The vorticity at which a superconducting ring nucleates in a non-uniform field

The linearized Ginzburg–Landau operator H = (−i∇ − A)² acts on the continuum ring 2/3 < r < 1, with ∂ψ/∂r = 0 at r = 2/3 and ∂ψ/∂r = −½ψ at r = 1. The field is B = −4 + 8r², in the hole too, plus a line of 2/3 flux quanta at the centre, so A_φ = (2/3)/r − 2r + 2r³. Which angular factor e^(imφ) has the lowest level E, and what is E?

Bounds are rounded outwards (lower ones down, upper ones up). Gaps come from the printed numbers.

The enclosed flux is Φ = 2/3 − 2r² + 2r⁴ quanta, and sector m has the potential (m − Φ)²/r². Since 1/6 ≤ Φ ≤ 2/3, any m < 0 or m > 1 has a higher potential everywhere than the nearer of those two, and can't be lowest. Put r = 2/3 + (1/3)x and call the radial function f(x). For f > 0 obeying the boundary conditions, a sector's lowest level lies within the range of Hf/f (Barta). When its numerator and denominator are expanded in x^j(1 − x)^(n − j), with n the larger degree, Hf/f is a weighted mean of the ratios of their coefficients. Numerical solutions suggest separating the sectors at 2.2.

m = 0: Hf = [−(26244 + 26244x + 6561x²)f″ − (13122 + 6561x)f′ + (196 − 224x + 904x² − 32x³ + 700x⁴ + 928x⁵ + 376x⁶ + 64x⁷ + 4x⁸)f]/(2916 + 2916x + 729x²), with f′(1) = −(1/6)f(1) and f′(0) = 0.
  f = 46 − 5x² + x³, f′ = −10x + 3x²,
  Hf/f = (271456 + 225892x − 25006x² − 59205x³ + 27456x⁴ + 43752x⁵ + 13764x⁶ − 996x⁷ − 768x⁸ + 56x⁹ + 44x¹⁰ + 4x¹¹)/(134136 + 134136x + 18954x² − 11664x³ − 729x⁴ + 729x⁵).
The ratios are 271456/134136 ≈ 2.02, 3211908/1609632 ≈ 2.00, 17163994/8737794 ≈ 1.96, 54671121/28327482 ≈ 1.93, 115341120/60949503 ≈ 1.89, 169327692/91400562 ≈ 1.85, 176724072/97497189 ≈ 1.81, 131407758/73990584 ≈ 1.78, 68450184/39156777 ≈ 1.75, 23899536/13764978 ≈ 1.74, 5063634/2893401 ≈ 1.75, 496449/275562 ≈ 1.80, all below 2.2.

m = 1: Hf = [−(26244 + 26244x + 6561x²)f″ − (13122 + 6561x)f′ + (4489 + 1072x − 3956x² − 2624x³ + 376x⁴ + 928x⁵ + 376x⁶ + 64x⁷ + 4x⁸)f]/(2916 + 2916x + 729x²).
  f = 45 − 2x² − x³, f′ = −4x − 3x²,
  Hf/f = (306981 + 363168x + 62320x² − 65664x³ + 23760x⁴ + 50964x⁵ + 18792x⁶ + 648x⁷ − 1500x⁸ − 504x⁹ − 72x¹⁰ − 4x¹¹)/(131220 + 131220x + 26973x² − 8748x³ − 4374x⁴ − 729x⁵).
The ratios are 306981/131220 ≈ 2.34, 3739959/1574640 ≈ 2.38, 20577955/8556273 ≈ 2.41, 67489641/27790209 ≈ 2.43, 146625858/59945670 ≈ 2.45, 221704074/90169281 ≈ 2.46, 238342230/96503562 ≈ 2.47, 182515518/73481013 ≈ 2.48, 97829613/39005874 ≈ 2.51, 35081667/13745295 ≈ 2.55, 7607115/2893401 ≈ 2.63, 758889/275562 ≈ 2.75, all above 2.2.

So the ground state has m = 0. Polynomials fitted to flatten Hf/f about the numerical energies, checked exactly, for it and for m = 1, which lies about 0.650 higher:
degree | E ≥ | E ≤ | m = 1 level ≥ | ≤ | E's gap/splitting | seconds
3 | 1.80 | 1.94 | 2.46 | 2.57 | 0.22 | 0.01
4 | 1.829 | 1.868 | 2.470 | 2.527 | 0.060 | 0.02
6 | 1.84794 | 1.84807 | 2.49756 | 2.49771 | 2.0e-4 | 0.02
8 | 1.84800496 | 1.84800554 | 2.4976325 | 2.4976363 | 8.9e-7 | 0.03

The candidate sectors' lowest levels are about 1.848 (m = 0) and 2.498 (m = 1).

The lowest sector as B is scaled, with the flux line fixed:
factor | m | lower | upper
0.3 | 1 | 2.0060 | 2.0061
0.55 | 0 | 2.0175 | 2.0176
0.85 | 0 | 1.8933 | 1.8934
1 | 0 | 1.8480 | 1.8481
1.1 | 0 | 1.8240 | 1.8241
So E is lower at factor 0.85 than at 0.55, although the field is stronger.